Spin-polarized electrons in the n = 1 Landau level at ν = 1/2 with finite-thickness Coulomb repulsion: bounds in the thermodynamic limit

Spin-polarized electrons are restricted to the n = 1 Landau level of the infinite plane, at filling ν = 1/2. In units of the magnetic length ℓ and e²/ℓ, the potential's Fourier transform is 2πf(q)/q with f = (8 + (9/2) q + (3/4) q²)/[8(1 + (1/2) q)³], the level's form factor is F(q) exp(−q²/4) with F = 1 − (1/2) q², and a uniform background cancels the q = 0 term. Bound e, the least energy per particle of a translation-invariant state.

Bounds are rounded outwards (lower ones down, upper ones up). Gaps come from the printed numbers.

A full level has the exchange energy −X, with X = ½∫ f F² exp(−q²/2) dq ≈ 0.28194 (rounded up), and uniform Hartree–Fock has e₀ = −νX ≈ −0.1410. Fourier components b_G of the local filling add Σ b_G² U(G)/(2ν), where U is the direct minus the exchange potential. These periodic states (the crystals are triangular), averaged over translations, bound e from above. Each shows its first shells with |b_G| > 0.002, with U at the unrounded G, and r collects the other shells and the rounding.
Stripes of wave number 1.25, G ≈ 1.25, 3.75, 6.25: e₀ + 1·[2·0.318²·(−0.434) + 2·0.106²·(−0.279) + 2·0.064²·(−0.163) + r] ≤ −0.237, with r ≈ −0.0007.
Electron crystal, G ≈ 1.90, 3.30, 5.04: e₀ + 1·[6·0.199²·(−0.387) + 6·0.043²·(−0.311) + 12·0.005²·(−0.205) + r] ≤ −0.236, with r ≈ −0.0002.
Two-electron bubbles, G ≈ 1.35, 2.33, 2.69: e₀ + 1·[6·0.173²·(−0.432) + 6·0.045²·(−0.364) + 6·0.068²·(−0.348) + r] ≤ −0.2414, with r ≈ −0.0088.
Three-electron bubbles, G ≈ 1.10, 1.90, 2.20: e₀ + 1·[6·0.169²·(−0.420) + 6·0.053²·(−0.387) + 6·0.066²·(−0.370) + r] ≤ −0.238, with r ≈ −0.009.

The pair projector on relative angular momentum m has the Fourier transform 4π L_m(q²) exp(−q²/2), with Laguerre's L_m. A positive-definite interaction costs at least its Hartree energy less its self-energy, which for that projector is ν − (−1)^m per particle. Pairs with even m don't occur, so their energies can be changed freely, and the others can be lowered. So add any pair energies w_m with w_m ≤ 0 for odd m and P(q) = f F² + 2q Σ w_m L_m(q²) ≥ 0 for q ≥ 0. Then e ≥ −X − (1/2) Σ_even w_m + (3/2) Σ_odd w_m.
With w₀, …, w₄ = −0.023, 0, −0.022, −0.004, 0, Σ w_m L_m(x) = −0.049 + 0.056 x − 0.034 x²/2! + 0.004 x³/3!, at x = q². An exact root count shows P ≥ 0, with local minima of 0.00041 at q ≈ 1.45 and 0.15 at q ≈ 3.08. So e ≥ −0.28194 + (−1/2)·(−0.045) + (3/2)·(−0.004) ≥ −0.2655.

The table gives the best such bound, with w_m to six places, as more m are used, so its rows are separate certificates that can beat the more coarsely rounded working above. It also describes the dual optimum (uncertified): the rings where P = 0, which carry all its structure factor, and its pairs per particle in each channel, which would be 1 without correlations.
m ≤ | e ≥ | gap | first rings, q | pairs, m = 1, 3, … | time
0 | −0.2820 | 40% | – | – | 40 ms
2 | −0.2820 | 40% | – | – | 0.1 s
4 | −0.2646 | 23% | 1.45, 3.15 | 0.70, 0 | 0.3 s
6 | −0.2646 | 23% | 1.45, 3.15 | 0.70, 0, 2.94 | 0.3 s
8 | −0.2646 | 23% | 1.44, 3.15 | 0.70, 0, 2.90, 0.43 | 0.2 s
12 | −0.2644 | 23% | 1.42, 2.99, 3.29 | 0.73, 0, 2.70, 0.59 | 0.2 s
20 | −0.2643 | 23% | 1.41, 3.02, 3.49 | 0.75, 0, 2.53, 0.87 | 0.5 s
32 | −0.2643 | 23% | 1.40, 3.01, 3.50 | 0.75, 0, 2.53, 0.87 | 1 s
So −0.2643 ≤ e ≤ −0.2414, with the lower bound from the row m ≤ 20, whose own certificate isn't printed. Gaps are shares of e₀ − (−0.2414) = 0.1004, and include the trial state's error.

Other fillings, with m ≤ 20:
ν | e ≥ | e ≤ | best state tried
1/6 | −0.2268 | −0.2154 | electron crystal
1/4 | −0.2469 | −0.2270 | electron crystal
1/3 | −0.2545 | −0.2301 | electron crystal
2/5 | −0.2587 | −0.2350 | two-electron bubbles